Laser alignment of SeCl₂ at 10 GW/cm²

Treat SeCl₂ as a rigid rotor with polarizabilities 11.72, 8.34 and 6.59 Å³ along its principal axes of inertia a, b and c (B3LYP/def2-TZVPPD), in a linearly polarized, nonresonant laser. With no angular momentum about the polarization, a state is a function of the polarization's direction n = (x, y, z) in that frame. In GHz, with L = −i n×∇ on the unit sphere, rounded rotational constants, a coupling of 0.3163 per Å³·GW/cm² and an isotropic shift dropped,

H = 7.24 L_x² + 2.52 L_y² + 1.87 L_z² − 16.2x² − 5.5y².

Ignoring nuclear spin, bound the ground level E, the distance δ to the lowest level that is odd under n → −n, and the alignment ⟨x²⟩. All claims are about this model, not about experiment.

Bounds, including derived ones, are rounded outwards (lower ones down, upper ones up). Percentages come from the printed numbers.

Write X = x², Y = y² and Z = z², so that X + Y + Z = 1. Since ‖(iL_x − w·yz)ψ‖² ≥ 0, L_x² ≥ w(Z − Y) − w²YZ for any real w, and cyclically for the other axes. The choices w = (−0.181, 1.816, −1.753) give

7.24 L_x² ≥ −1.31044(Z − Y) − 0.23718964YZ,
2.52 L_y² ≥ 4.57632(X − Z) − 8.31059712ZX,
1.87 L_z² ≥ −3.27811(Y − X) − 5.74652683XY,

so H ≥ U ≈ −8.3456X − 7.4677Y − 5.8868Z − 0.2372YZ − 8.3106ZX − 5.7465XY. A quadratic on a triangle is lowest at a corner, or at a stationary point of an edge or of the inside. The corners give −8.3456, −7.4677 and −5.8868, and the stationary points −9.3757 at (0.648, 0, 0.352) and −9.3768 at (0.576, 0.424, 0). Hence E ≥ −9.377, where the potential alone gives −16.2.

The table shows what each square is worth, with the other w's optimized again. If the w's add to zero, U is the local energy of the exponential of a quadratic form, as in Barta's method. Slack is the distance to the best upper bound below, −8.620308634, relative to the zero-point energy 7.58.

choice | bound | slack
all three free | −9.377 | 10%
sum zero: (−0.144, 1.84, −1.696) | −9.385 | 10%
without 7.24 L_x² | −9.438 | 11%
without 2.52 L_y² | −11.20 | 34%
without 1.87 L_z² | −10.64 | 27%

Here the third free parameter gains almost nothing over Barta's form.

From above, a constant has energy −21.7/3, so E ≤ −7.233, too high by 18% of the zero-point energy. To converge, keep the spherical harmonics of one parity up to degree J (Ritz's upper bound), and among the rest replace the potential by −16.2. That lowers H and leaves only degree J + 2 coupled, while higher degrees lie above 1.87(J + 4)(J + 5) − 16.2.

J (even, odd) | E | odd level | δ | time
0, 1 | [−9.7, −7.2] | [−7.16, −6.42] | [0.0, 3.3] | 10 ms
2, 3 | [−8.626, −8.591] | [−6.9623, −6.9577] | [1.628, 1.669] | 10 ms
4, 5 | [−8.620316, −8.620223] | [−6.9617811, −6.9617745] | [1.65844, 1.65855] | 10 ms
6, 7 | [−8.620308707, −8.620308634] | [−6.9617807233, −6.9617807196] | [1.65852, 1.65853] | 20 ms

This passes the three squares at J = 2. Without the laser δ would be 4.39, so it is now 0.38 of that. E is concave in the coefficient 16.2 of −x², with slope −⟨x²⟩. It is at least −8.51297 at 16 and −8.72826 at 16.4, and at most −8.6203 midway. So (−8.51297 + 8.6203)/0.2 ≤ ⟨x²⟩ ≤ (−8.6203 + 8.72826)/0.2, and the a axis of SeCl₂ has 0.5366 ≤ ⟨x²⟩ ≤ 0.5398. The last Ritz state has means (0.538, 0.238, 0.223) for (X, Y, Z), uncertified.

Gaps and ratios use the printed bounds unless stated. Intermediate decimals and uncertified values are each rounded from full precision.